Ground state of 24 particles with the Coulomb repulsion 1/r in a 2D harmonic trap

24 identical classical particles move in 2 dimensions, each with the energy U = ρ²/2 at distance ρ from the centre. Each of the 276 pairs adds v = 1/r, with r the straight-line distance. Enclose the lowest energy E₀ over all configurations.

Bounds are rounded outwards (lower ones down, upper ones up). Gaps come from the printed bounds.

The tangent in r² at r = 2.89 gives v ≥ 0.51903 − 0.020715r² (rounded outwards). As Σ_pairs r² ≤ 24 Σρ², each particle is left with U − 0.49716ρ² ≥ 0, and E₀ ≥ 143.2. A regular 24-gon at ρ = 2.33 has the distances 0.608, 1.206, 1.783, 2.33, 2.837, 3.295, 3.697, 4.036, 4.305, 4.501, 4.62, 4.66. Unrounded, they give v = 1.644, 0.8291, 0.5608, 0.4292, 0.3525, 0.3035, 0.2705, 0.2478, 0.2323, 0.2222, 0.2164, 0.2146, with U = 2.71445, so E₀ ≤ 195.2.

The best of 600 numerical descents (one mirror line), with its particles grouped by ρ, and with distances and energies from the unrounded positions:
particles | ρ | azimuths φ (°) | nearest r | ΣU | Σv within
3 | 0.63 to 0.64 | 75 194 313 | 1.07 to 1.08 | 0.60524 | 2.72716
8 | 1.46 to 1.7 | 14 58 105 148 194 239 283 330 | 1.07 to 1.19 | 10.19084 | 14.05431
13 | 2.64 to 2.82 | 0 27 55 83 111 138 166 194 222 249 276 304 333 | 1.12 to 1.3 | 47.46728 | 26.74508
Pairs between rows add 15.64933 (1 with 2), 14.64861 (1 with 3), 42.70224 (2 with 3). The total, verified and rounded up, gives E₀ ≤ 174.7901.

Let K(x, x′) = Σ_m K_m(ρ, ρ′) cos m(φ − φ′). If each K_m is a positive semidefinite form in a few functions of ρ, then Σ_ij K, with i = j included, is a sum of squares. Subtracting it and sharing the one-body terms among the pairs gives E₀ ≥ 276 min [v − 2K(x, x′) + W(x) + W(x′)] with W = [U − K(x, x)]/23. With functions adapted to the trial configuration above, a semidefinite program picks K at sampled positions, and the minimum is then bounded rigorously on small cells, and far out by the growth of U. Its dual, the relaxed optimum, is a pair distribution that no configuration need have. The table gives its (uncertified) particle count and mean ρ in zones cut midway between the rows above. Gaps are relative to 24a|v′(a)| = 20.9, with a = 1.15 the median nearest distance.
functions for m = 0, 1, … | relaxed optimum | lower bound | gap | seconds
4 2 1 1 1 | 0.32 at 0.53, 17.42 at 1.61, 6.26 at 2.88 | 163.9 | 52% | 7.5
5 3 2 2 2 1 1 | 4.43 at 0.9, 4.66 at 1.51, 14.91 at 2.53 | 170.90 | 19% | 7.6
6 5 4 3 3 3 2 2 1 1 1 | 1.74 at 0.49, 9.19 at 1.49, 13.07 at 2.66 | 174.150 | 3.1% | 9.5
8 6 6 6 5 5 4 4 3 3 2 2 2 1 1 1 | 3.1 at 0.66, 8.18 at 1.62, 12.72 at 2.71 | 174.680 | 0.53% | 12
10 9 8 8 7 7 6 6 6 5 5 4 4 4 3 3 2 2 2 1 1 1 1 | 2.96 at 0.64, 8.3 at 1.61, 12.74 at 2.71 | 174.7268 | 0.30% | 31

A harmonic costs nothing on a thin ring where its own sum vanishes. On the trial's largest row, the unrounded angles give Σ_ij cos m(φ − φ′) = 9×10⁻⁵, 0.001, 0.02, 1×10⁻⁵, 0.01, 7×10⁻⁵, 5×10⁻⁶, 0.02, 0.0002, 0.2, 0.03, 0.02, 168.11, 0.02 for m = 1 to 14. Of the best kernel's gap of 0.0633 (with shares from unrounded values), 16% is the trial's Σ_ij K, led by m = 13 (4%) and m = 8 (3%). Passing from sampled positions to whole cells loses 59%, and the rest is pairs above the minimum.

The number n of particles with ρ < 2.1875 is 11 in the trial and 11.26 in the best kernel's relaxed optimum. Once n is fixed, pairs with two, one or no particles there can have separate minima. For n = 11 a new kernel gives 55 × 0.6319784 + 143 × 0.633027 + 78 × 0.6339955 ≥ 174.7333. One more kernel is made for n = 0 to 10 together and one for n = 12 to 24 together (99 s in all), and each n takes the best bound from any kernel, the earlier ones included:
n | E, at least
0 to 8 | 174.9162
9 | 174.8500
10 | 174.7833
11 | 174.7333
12 | 174.7520
13 | 174.7903
14 to 24 | 174.8293
Bounds above 174.7901 rule out all but n = 10 to 12 for a ground state. In all, 174.7333 ≤ E₀ ≤ 174.7901, a gap of 0.27% against the tangent's 151%.